5 + 5 unequal charges on the sphere S³ with the logarithmic repulsion −ln r

10 classical particles lie on the unit sphere in ℝ⁴: 5 of kind A with charge q = 1 and 5 of kind B with charge q = 3. A pair at chord distance r has the energy qq′ times −ln r. Enclose the lowest total energy E₀.

Bounds are rounded outwards (lower ones down, upper ones up). Unless stated otherwise, gaps come from the printed bounds.

With t = x·y = 1 − r²/2, two unit charges have f(t) = −½ ln(2 − 2t). The zonal polynomials of S³ are P₁ = t, P₂ = (4t² − 1)/3, P₃ = 2t³ − t, P₄ = (16t⁴ − 12t² + 1)/5, … By the addition theorem, Σ_ij z_i z_j P_k(t_ij) ≥ 0 for any weights z.

First take z = q. Then any h = Σ c_k P_k ≤ f with c₁, c₂, … ≥ 0 gives E₀ ≥ [400c₀ − 50h(1)]/2, as Σq = 20 and Σq² = 50. That is the Delsarte–Yudin problem for M = 8 equal particles. If their low multipoles vanished, a particle's partners would have Σ t^j = M⟨t^j⟩ − 1, with the uniform average ⟨t^j⟩, that is −1, 1, −1, … The best h of degree m touches f at the nodes t of their Gauss or Radau rule, with weights w, and proves 25 Σ w f. The table uses the unrounded t and w.
m | t (w) | f(t) | lower bound
1 | −1/7 (7) | −0.4133 | −72.34
2 | −1 (1), 0 (6) | −0.6931, −0.3466 | −69.315

A single h touches f at the same t for all pairs, whatever their charges. Instead give pairs of the kinds a and b their own h_ab = c_ab + Σ G_k[a, b] P_k ≤ f. If the matrices G_k are positive semidefinite, each multipole term T_k = ½ Σ_ij q_i q_j G_k[a_i, a_j] P_k(t_ij) is nonnegative, and E is a constant plus Σ_pairs qq′(f − h_ab) + Σ T_k. A certificate of degree 3, checked in interval arithmetic, is
h_AA = −0.27545 + 0.6064 P₁ + 0.2653 P₂ + 0.1119 P₃
h_AB = −0.28793 + 0.5471 P₁ + 0.1787 P₂ + 0.037 P₃
h_BB = −0.30766 + 0.4936 P₁ + 0.1204 P₂ + 0.0123 P₃
The G_k pass an exact positivity test, with determinants 6.3×10⁻⁷, 8.4×10⁻⁶, 7.4×10⁻⁶. The constant is qq′c_ab for each pair, less ½q² Σ_k G_k[a, a] for each particle:
E₀ ≥ 10 × (−0.27545) + 75 × (−0.28793) + 90 × (−0.30766) − 2.5 × 0.9836 − 22.5 × 0.6263 = −68.5894.

Semidefinite programs give the best certificates. The middle columns are the dual optimum's nearest shell with at least 0.05 partners, as t (partners), and are uncertified.
degree | A around A | A around B | B around B | lower bound | seconds
1 | 0.03 (4) | −0.084 (5) | −0.211 (4) | −72.13 | 0.07
2 | 0.292 (4) | 0.1 (3.83) | −0.135 (3.8) | −68.968 | 0.1
3 | 0.523 (1.49) | 0.138 (4.26) | −0.149 (3.57) | −68.584 | 0.1
4 | 0.478 (1.68) | 0.148 (4.13) | −0.143 (3.56) | −68.563 | 0.2
7 | 0.466 (2.18) | 0.146 (3.84) | −0.135 (3.65) | −68.558 | 0.3
14 | 0.466 (2.18) | 0.146 (3.84) | −0.135 (3.65) | −68.558 | 0.5

The best of 800 numerical descents has its nearest pairs in these ranges (up to four in a row).
pairs | t (partners) | energy of all such pairs
A around A | 0.6 to 0.58 (0.8), 0.51 (0.4), 0.45 (0.4), 0.38 (0.4) | −1.853
A around B | 0.25 to 0.07 (3.2), −0.004 (0.2), −0.23 (0.2), −0.54 (0.2) | −28.335
B around B | −0.04 (0.4), −0.1 to −0.16 (3.2), −0.91 (0.4) | −38.247
So −68.558 ≤ E₀ ≤ −68.435. Relative to the correlation energy (the 24.69 saved over random positions), the gap is 3.6% with a single h of degree 2, and with matrices 15% at degree 1, 2.2% at 2, 0.60% at 3, 0.52% at 4, 0.50% at 7 and 0.50% at 14.

From unrounded values, the last gap comes from T₅ (30%), T₄ (22%), f − h on AB pairs (17%), f − h on AA pairs (10%) and other terms, each no larger (21% in all). In the degree-14 certificate, the top eigenvectors of G₁, G₂, …, times the charges, weight a B 2.69, 1.99, 0.89, −0.42 times as much as an A, against the charge ratio 3.